Two-electron density-matrix bounds for LiPH₂, (4e, 6o)

The model geometry is Cs, with these bond lengths in Å: Li–P 2.34; each P–H 1.44. Angles: H1–P–H2 92°, H1–P–Li 91°. H is the Coulomb Hamiltonian of 4 electrons in the 6 natural orbitals of a ¹A′ CASSCF/cc-pVDZ solution, with 8 inner orbitals (6 a′, 2 a″) kept full. This finite model is defined by its integrals in double precision, and its lower bounds say nothing about the continuum.

Orbitals (Cs labels; main atomic weights; outer means beyond the valence shells):
1 (a′): σ(Li–P); P 3p 74%, Li 2s 10%
2 (a′): on P; P 3p 63%, P 3s 31%
3 (a′): partly outer
4 (a″): σ*(P–H); P 3p 46%, H 1s 29%, non-valence 24%
5 (a′): outer
6 (a′): outer P d

The determinant Φ with occupations |220000⟩ lies at −349.3438 hartree. E is H's lowest singlet eigenvalue, in millihartree (mEh) from there, and −E will be called the correlation energy. How closely does each positivity condition bound E, and what does it forbid?

Energy bounds are rounded outwards (lower ones down, upper ones up). The gaps and percentages that follow come from the printed numbers, and are rounded down where marked ≥.

⟨H⟩ is linear in the one- and two-electron density matrices (the moments), so its minimum under conditions that every state obeys is a lower bound, here certified in interval arithmetic. The minimizing moments are called the optimum. With annihilators a, occupations n = a†a and their total N, ⟨B†B⟩ ≥ 0 for any linear combination B of monomials aa (D), a†a† (Q) or a†a (G). For aaa (T1) or a†aa (T2), the three-electron terms cancel in ⟨B†B + BB†⟩ ≥ 0. The moments are spin-invariant, and obey the sum rules ⟨X(N − 4)⟩ = ⟨XS_z⟩ = 0 for X = 1 or a†a. So the 4 electrons form 3 singlet and 3 triplet pairs, and the 8 holes 10 and 18. The 237 distinct moments fill blocks of these sizes.
operators | A′ | A″
D, Q, spin 0 | 16 | 5
D, Q, spin 1 | 10 | 5
G, spin 0 | 26 | 10
G, spin 1 | 26 | 10
T1, spin 1/2 | 45 | 25
T1, spin 3/2 | 10 | 10
T2, spin 1/2 | 140 | 76
T2, spin 3/2 | 55 | 35

H couples Φ by V = 81 mEh to a function with occupations |200200⟩ that lies Δ = 825 above it, so those two alone reach about Δ/2 − √(V² + Δ²/4) = −7.9. Full CI (65 ¹A′ functions) gives a state Ψ with the leading weights |220000⟩ 0.966, |200200⟩ 0.0075, |111010⟩ 0.0051, |202000⟩ 0.0049, |200020⟩ 0.0037, |022000⟩ 0.0030 and occupations 1.976, 1.954, 0.027, 0.019, 0.017, 0.007. Ψ proves E ≤ −41.0755 and is numerically exact, so a lower bound's gap to that is its own slack. Among cheaper upper bounds, CISD (31 functions) gives −40.46 and CISDT (53 functions) gives −40.59.

In the ladder, Pauli caps each spin orbital at one electron. An eigenvalue is the least value of a condition's mean square over B with coefficients of norm 1, and the last column has those below −10⁻⁵ of the next two conditions, at each optimum.
conditions | E ≥ | gap | gap over −E | seconds | eigenvalues
D | −285 | 243.9245 | 594% | 0.03 | Q −0.95, G −1.8
D+Pauli | −285 | 243.9245 | 594% | 0.03 | Q −0.95, G −1.8
DQ | −105.5 | 64.4245 | 157% | 0.04 | G −0.15, T1 −0.076
DG | −44.37 | 3.2945 | 8.0% | 0.08 | Q −0.013, T1 −0.012
DQG | −43.10 | 2.0245 | 4.9% | 0.09 | T1 −0.0021, T2 −0.0042
DQG+T1 | −42.244 | 1.1685 | 2.8% | 0.2 | T2 −0.0021
DQG+T2 | −41.1058 | 0.0303 | 0.074% | 0.7 | –
DQG+T1+T2 | −41.1058 | 0.0303 | 0.074% | 0.7 | –

The D+Pauli optimum violates Q, for example on orbital 1 [σ(Li–P)]. For B = a†₁↑a†₁↓, B†B = (1−n₁↑)(1−n₁↓) = 1 − n₁↑ − n₁↓ + n₁↑n₁↓ has the mean 0.006 in Ψ, but −0.745 in that optimum. In all, Q closes 74% of the D+Pauli gap. Imposing this inequality alone gives E ≥ −242, or 24% of the gain from Q.

The DQ optimum violates G, for example on orbitals 3 [partly outer] and 5 [outer]. Take B₁ = a†₅↓a₃↓ and B₂ = a†₃↑a₅↑.
rounded mean of | Ψ | DQ
B₁†B₁ = n₃↓(1−n₅↓) = n₃↓ − n₃↓n₅↓ | 0.012 | 0.003
B₂†B₂ = (1−n₃↑)n₅↑ = n₅↑ − n₃↑n₅↑ | 0.007 | 0.002
B₁†B₂ = a†₃↓a₅↓a†₃↑a₅↑ = a†₃↑a†₃↓a₅↓a₅↑ | 0.006 | 0.043
In the last column the cross term's size exceeds the Cauchy–Schwarz limit √(0.003×0.002) = 0.002. For B = B₁ − B₂, ⟨B†B⟩ = 0.003 + 0.002 − 2×0.043 = −0.081, against 0.007 in Ψ. In all, G closes 97% of the DQ gap. Imposing this 2×2 block alone gives E ≥ −96.1, or 15% of the gain from G. All of G on these 2 orbitals gives E ≥ −91.8, or 22% of that gain.

The DG optimum violates Q, for example on orbitals 1 [σ(Li–P)], 2 [on P], 3 [partly outer] and 4 [σ*(P–H)]. Take B₁ = a†₄↑a†₄↓, B₂ = a†₃↑a†₃↓, B₃ = a†₂↑a†₂↓ and B₄ = a†₁↑a†₁↓.
rounded mean of | Ψ | DG
B₁†B₁ = (1−n₄↑)(1−n₄↓) = 1 − n₄↑ − n₄↓ + n₄↑n₄↓ | 0.9906 | 0.9892
B₂†B₂ = (1−n₃↑)(1−n₃↓) = 1 − n₃↑ − n₃↓ + n₃↑n₃↓ | 0.9829 | 0.9825
B₃†B₃ = (1−n₂↑)(1−n₂↓) = 1 − n₂↑ − n₂↓ + n₂↑n₂↓ | 0.0173 | 0.0156
B₄†B₄ = (1−n₁↑)(1−n₁↓) = 1 − n₁↑ − n₁↓ + n₁↑n₁↓ | 0.0065 | 0.0075
B₁†B₂ = a₄↓a₄↑a†₃↑a†₃↓ = a†₃↑a†₃↓a₄↓a₄↑ | 0.0056 | 0.0072
B₁†B₃ = a₄↓a₄↑a†₂↑a†₂↓ = a†₂↑a†₂↓a₄↓a₄↑ | −0.0858 | −0.0894
B₁†B₄ = a₄↓a₄↑a†₁↑a†₁↓ = a†₁↑a†₁↓a₄↓a₄↑ | −0.0163 | −0.0224
B₂†B₃ = a₃↓a₃↑a†₂↑a†₂↓ = a†₂↑a†₂↓a₃↓a₃↑ | −0.0695 | −0.0775
B₂†B₄ = a₃↓a₃↑a†₁↑a†₁↓ = a†₁↑a†₁↓a₃↓a₃↑ | −0.0555 | −0.0677
B₃†B₄ = a₂↓a₂↑a†₁↑a†₁↓ = a†₁↑a†₁↓a₂↓a₂↑ | 0.0069 | −0.0001
For B = B₁ + B₂ + 6B₃ + 6B₄, the last column gives ⟨B†B⟩ = 0.9892 + 0.9825 + 36×0.0156 + 36×0.0075 + 2×0.0072 − 12×0.0894 − 12×0.0224 − 12×0.0775 − 12×0.0677 − 72×0.0001 = −0.2735, against 0.6131 in Ψ. In all, Q closes 39% of the DG gap. Imposing this 4×4 block alone gives E ≥ −44.14, or 18% of the gain from Q. All of Q on these 4 orbitals gives E ≥ −44.13, or 19% of that gain.

The DQG optimum violates T1, for example on orbitals 2 [on P], 3 [partly outer], 4 [σ*(P–H)], 5 [outer] and 6 [outer P d]. Take B₁ = a₆↓a₆↑a₄↑, B₂ = a₅↓a₅↑a₄↑, B₃ = a₄↑a₃↓a₃↑ and B₄ = a₄↑a₂↓a₂↑ (braces are anticommutators).
rounded mean of | Ψ | DQG
{B₁†, B₁} = n₄↑n₆↑n₆↓ + (1−n₄↑)(1−n₆↑)(1−n₆↓) = 1 − n₄↑ − n₆↑ − n₆↓ + n₄↑n₆↑ + n₄↑n₆↓ + n₆↑n₆↓ | 0.98476 | 0.98304
{B₂†, B₂} = n₄↑n₅↑n₅↓ + (1−n₄↑)(1−n₅↑)(1−n₅↓) | 0.97885 | 0.97961
{B₃†, B₃} = n₃↑n₃↓n₄↑ + (1−n₃↑)(1−n₃↓)(1−n₄↑) | 0.97370 | 0.97467
{B₄†, B₄} = n₂↑n₂↓n₄↑ + (1−n₂↑)(1−n₂↓)(1−n₄↑) | 0.00995 | 0.00938
{B₁†, B₂} = [n₄↑ + (1−n₄↑)]a†₆↑a†₆↓a₅↓a₅↑ = a†₆↑a†₆↓a₅↓a₅↑ | 0.00212 | 0.00233
{B₁†, B₃} = [n₄↑ + (1−n₄↑)]a†₆↑a†₆↓a₃↓a₃↑ = a†₆↑a†₆↓a₃↓a₃↑ | 0.00253 | 0.00235
{B₁†, B₄} = [n₄↑ + (1−n₄↑)]a†₆↑a†₆↓a₂↓a₂↑ = a†₆↑a†₆↓a₂↓a₂↑ | −0.01920 | −0.02041
{B₂†, B₃} = [n₄↑ + (1−n₄↑)]a†₅↑a†₅↓a₃↓a₃↑ = a†₅↑a†₅↓a₃↓a₃↑ | 0.00608 | 0.00671
{B₂†, B₄} = [n₄↑ + (1−n₄↑)]a†₅↑a†₅↓a₂↓a₂↑ = a†₅↑a†₅↓a₂↓a₂↑ | −0.06065 | −0.06402
{B₃†, B₄} = [n₄↑ + (1−n₄↑)]a†₃↑a†₃↓a₂↓a₂↑ = a†₃↑a†₃↓a₂↓a₂↑ | −0.06953 | −0.07090
For B = B₁ + 3B₂ + 3B₃ + 41B₄, the last column gives ⟨B†B + BB†⟩ = 0.98304 + 9×0.97961 + 9×0.97467 + 1681×0.00938 + 6×0.00233 + 6×0.00235 − 82×0.02041 + 18×0.00671 − 246×0.06402 − 246×0.07090 = −0.37574, against 1.82232 in Ψ. In all, T1 closes 42% of the DQG gap. Imposing this 4×4 block alone gains next to nothing. All of T1 on these 5 orbitals gives E ≥ −43.044, or 6.5% of the gain from T1.

The DQG optimum violates T2, for example on orbitals 1 [σ(Li–P)] and 4 [σ*(P–H)]. For B = a†₄↓a₄↑a₁↑, {B†, B} = n₁↑n₄↑(1−n₄↓) + (1−n₁↑)(1−n₄↑)n₄↓ = n₄↓ + n₁↑n₄↑ − n₁↑n₄↓ − n₄↑n₄↓ has the rounded mean 0.0000 in Ψ, but −0.0006 in that optimum. In all, T2 closes 99% of the DQG gap. Imposing this inequality alone gives E ≥ −43.027, or 3.7% of the gain from T2. All of T2 on these 2 orbitals gives E ≥ −43.027, or 3.7% of that gain.

The DQG+T1 optimum violates T2, for example on orbitals 3 [partly outer], 4 [σ*(P–H)] and 5 [outer]. Take B₁ = a†₄↓a₄↑a₃↓ and B₂ = a†₄↓a₅↓a₄↑.
rounded mean of | Ψ | DQG+T1
{B₁†, B₁} = n₃↓n₄↑(1−n₄↓) + (1−n₃↓)(1−n₄↑)n₄↓ = n₄↓ + n₃↓n₄↑ − n₃↓n₄↓ − n₄↑n₄↓ | 0.00000 | 0.00003
{B₂†, B₂} = n₄↑(1−n₄↓)n₅↓ + (1−n₄↑)n₄↓(1−n₅↓) | 0.00000 | −0.00007
{B₁†, B₂} = −[n₄↑(1−n₄↓) − (1−n₄↑)n₄↓]a†₃↓a₅↓ = −(n₄↑ − n₄↓)a†₃↓a₅↓ | 0.00000 | −0.00027
The last column's −0.00007 for B₂ is already impossible, and the cross term makes it worse. For B = B₁ + B₂, ⟨B†B + BB†⟩ = 0.00003 − 0.00007 − 2×0.00027 = −0.00058, against 0.00000 in Ψ. In all, T2 closes 97% of the DQG+T1 gap. Imposing this 2×2 block alone gives E ≥ −42.221, or 2.0% of the gain from T2. All of T2 on these 3 orbitals gives E ≥ −42.211, or 2.9% of that gain.

The optima's moments, here and above, are uncertified. In this selection, n with no arrow counts both spins.
rounded mean of | Ψ | DQG+T1+T2 | DQG+T1 | DQG | DQ
n₁ | 1.976 | 1.976 | 1.974 | 1.971 | 1.906
n₂ | 1.954 | 1.954 | 1.953 | 1.953 | 1.904
n₃ | 0.027 | 0.027 | 0.027 | 0.028 | 0.069
n₄ | 0.019 | 0.019 | 0.021 | 0.021 | 0.034
n₅ | 0.017 | 0.017 | 0.017 | 0.018 | 0.067
n₆ | 0.007 | 0.008 | 0.009 | 0.009 | 0.020
a†₄↑a†₄↓a₂↓a₂↑ | −0.086 | −0.086 | −0.089 | −0.088 | −0.132
a†₃↑a†₃↓a₂↓a₂↑ | −0.070 | −0.069 | −0.069 | −0.071 | −0.128
a†₅↑a†₅↓a₂↓a₂↑ | −0.061 | −0.061 | −0.065 | −0.064 | −0.159

So −41.1058 ≤ E ≤ −41.0755. CISD provably holds at least 40.46/43.10 ≥ 93.8% of the correlation energy by DQG, and 40.46/41.1058 ≥ 98.4% by DQG+T1+T2.